Bounds on the spin states of a ligand-bridged ring of three spin-1/2 ions, with a hole

The cluster has six orbitals and eight electrons, with model parameters in eV:
- ions A, B and C: orbital d₁ at ε = −1; U = 5
- ligands L, M and P: orbital p at ε = −4; U = 4
Each atom has Σ εᵢnᵢ + U Σ nᵢ↑nᵢ↓. The hopping −t Σσ (c†ᵢσ cⱼσ + h.c.) has t = 1.5 for A(d₁)–L(p), B(d₁)–L(p), B(d₁)–M(p), C(d₁)–M(p), C(d₁)–P(p) and A(d₁)–P(p).

E(S) is this finite model's lowest energy with total spin S, measured from −15 eV, the rounded minimum without hopping. Which spin is lowest, and how much of the Hilbert space does a proof need?

Bounds are rounded outwards (lower ones down, upper ones up, after a tiny safety margin that can shift even round values). Differences and percentages come from the printed numbers.

Write n(s) for an atom with n electrons and spin s. The atomic multiplets used below are
- A, B and C: 0(0) at 0; 1(1/2) at −1; 2(0) at 3
- L, M and P: 0(0) at 0; 1(1/2) at −4; 2(0) at −4

Sort the states of spin S into classes by the multiplet on each atom, merging classes that differ by a symmetry of the bond pattern. If a state's parts have lengths xₖ, then ⟨H⟩ ≥ Σ fₖxₖ² − 2Σ τₖₗxₖxₗ, where fₖ is class k's atomic energy and τₖₗ, for l < k, is the norm of the hopping between two classes. So this comparison matrix's lowest eigenvalue bounds E(S) from below. The matrix has 20 classes for S = 0, 16 classes for S = 1 and four classes for S = 2, of which the table lists the main ones.

class | A L B M C P | f | τ to earlier rows, S = 0 | τ to earlier rows, S = 1 | τ to earlier rows, S = 2 | x² at the bound, S = 1 | true weight
1 | 1(1/2) 2(0) 1(1/2) 2(0) 1(1/2) 1(1/2) | 0 | – | – | – | 0.411 | 0.441
2 | 1(1/2) 2(0) 1(1/2) 2(0) 0(0) 2(0) | 1 | 3.35 to 1 | 3.67 to 1 | no such state | 0.223 | 0.252
3 | 2(0) 1(1/2) 1(1/2) 2(0) 1(1/2) 1(1/2) | 4 | 3.00 to 1 | 3.00 to 1 | 2.60 to 1 | 0.094 | 0.086
4 | 2(0) 2(0) 1(1/2) 1(1/2) 1(1/2) 1(1/2) | 4 | 2.12 to 1 | 2.12 to 1 | 2.12 to 1 | 0.104 | 0.078
5 | 2(0) 2(0) 0(0) 2(0) 1(1/2) 1(1/2) | 5 | 2.12 to 2, 3.00 to 3, 2.12 to 4 | 2.12 to 2, 2.12 to 3, 2.12 to 4 | no such state | 0.051 | 0.046
6 | 2(0) 2(0) 1(1/2) 1(1/2) 0(0) 2(0) | 5 | 2.12 to 4 | 2.12 to 4 | no such state | 0.006 | 0.001
7 | 2(0) 2(0) 1(1/2) 2(0) 0(0) 1(1/2) | 5 | 2.12 to 2, 2.12 to 4 | 2.12 to 2, 2.12 to 4 | no such state | 0.038 | 0.036
8 | 2(0) 2(0) 0(0) 2(0) 0(0) 2(0) | 6 | 3.00 to 5, 3.00 to 6 | no such state | no such state | – | –
9 | 2(0) 1(1/2) 2(0) 1(1/2) 1(1/2) 1(1/2) | 8 | 3.00 to 3, 2.12 to 4 | 3.00 to 3, 2.12 to 4 | 2.60 to 3, 2.12 to 4 | 0.020 | 0.015
10 | 2(0) 2(0) 1(1/2) 2(0) 1(1/2) 0(0) | 8 | 2.60 to 1, 1.50 to 7 | 2.60 to 1, 1.50 to 7 | no such state | 0.027 | 0.028
11 | 2(0) 2(0) 0(0) 1(1/2) 2(0) 1(1/2) | 9 | 1.50 to 5, 1.50 to 6, 1.50 to 7, 2.60 to 9 | 1.50 to 5, 1.50 to 6, 1.50 to 7, 2.60 to 9 | no such state | 0.007 | 0.005
12 | 2(0) 2(0) 1(1/2) 0(0) 2(0) 1(1/2) | 12 | 2.12 to 4, 1.50 to 10, 1.50 to 11 | 2.12 to 4, 1.50 to 10, 1.50 to 11 | no such state | 0.004 | 0.003
13 | 2(0) 2(0) 1(1/2) 1(1/2) 2(0) 0(0) | 12 | 3.00 to 3, 2.12 to 4, 1.50 to 10 | 2.12 to 3, 2.12 to 4, 1.50 to 10 | no such state | 0.009 | 0.005
14 | 2(0) 2(0) 0(0) 2(0) 2(0) 0(0) | 13 | 3.00 to 5, 3.00 to 13 | no such state | no such state | – | –
the rest | … | … | … | … | … | 0.006 | 0.004

With their entries unrounded, the whole matrices' lowest eigenvalues are at least −6.084, −5.875 and −2.205. Next, keep all states below a cut in f. Alone they give an upper bound. Keeping their coupling to the rest, whose own block is replaced by floors from its comparison matrix, gives a lower bound. For S = 1 the cuts keep 9, 12, 57, 84 and 102 of 105 states. The last row is a verified diagonalization, and the others took 0.4 s in all.

method | E(0) | E(1) | E(2)
classes by charge alone | ≥ −6.084 | ≥ −5.875 | ≥ −2.205
classes by multiplet | ≥ −6.084 | ≥ −5.875 | ≥ −2.205
cut at 1 eV | [−6.084, 0.001] | [−5.875, 0.001] | [−2.205, 0.001]
cut at 3 eV | [−6.084, −2.891] | [−5.875, −3.208] | [−2.205, 0.001]
cut at 6 eV | [−5.288, −4.464] | [−5.636, −4.876] | [−2.106, −1.905]
cut at 10 eV | [−5.174, −4.913] | [−5.531, −5.372] | [−2.106, −2.105]
cut at 16 eV | [−5.138, −5.122] | [−5.531, −5.513] | [−2.106, −2.105]
all states | [−5.1372, −5.1371] | [−5.5310, −5.5309] | [−2.1056, −2.1055]

For S = 1 the multiplet bound misses the last row's upper end by 0.3441 eV, or 6.2% of |E(1)|, which measures the gain from hopping. Making the true state's couplings between classes all negative changes nothing, so the slack comes from its parts not attaining the norms and floors. The ground state is a triplet, and the singlet is 393.7 to 393.9 meV higher. Given its upper bound, the rows down to the cut at 6 eV already exclude the other spins shown. Comparing the bounds by multiplet with each other would wrongly favour S = 0.

With every hopping scaled, the bound by multiplet and a numerical eigenvector give these brackets.

factor | E(0) | E(1) | E(2) | width/|E(1)|
0.25 | [−0.713, −0.665] | [−0.770, −0.750] | [−0.1721, −0.1708] | 2.7%
0.5 | [−2.142, −1.922] | [−2.204, −2.120] | [−0.651, −0.636] | 4.0%
1.5 | [−10.747, −8.877] | [−10.093, −9.394] | [−4.163, −3.934] | 7.4%
2 | [−15.697, −12.898] | [−14.563, −13.484] | [−6.296, −5.930] | 8.0%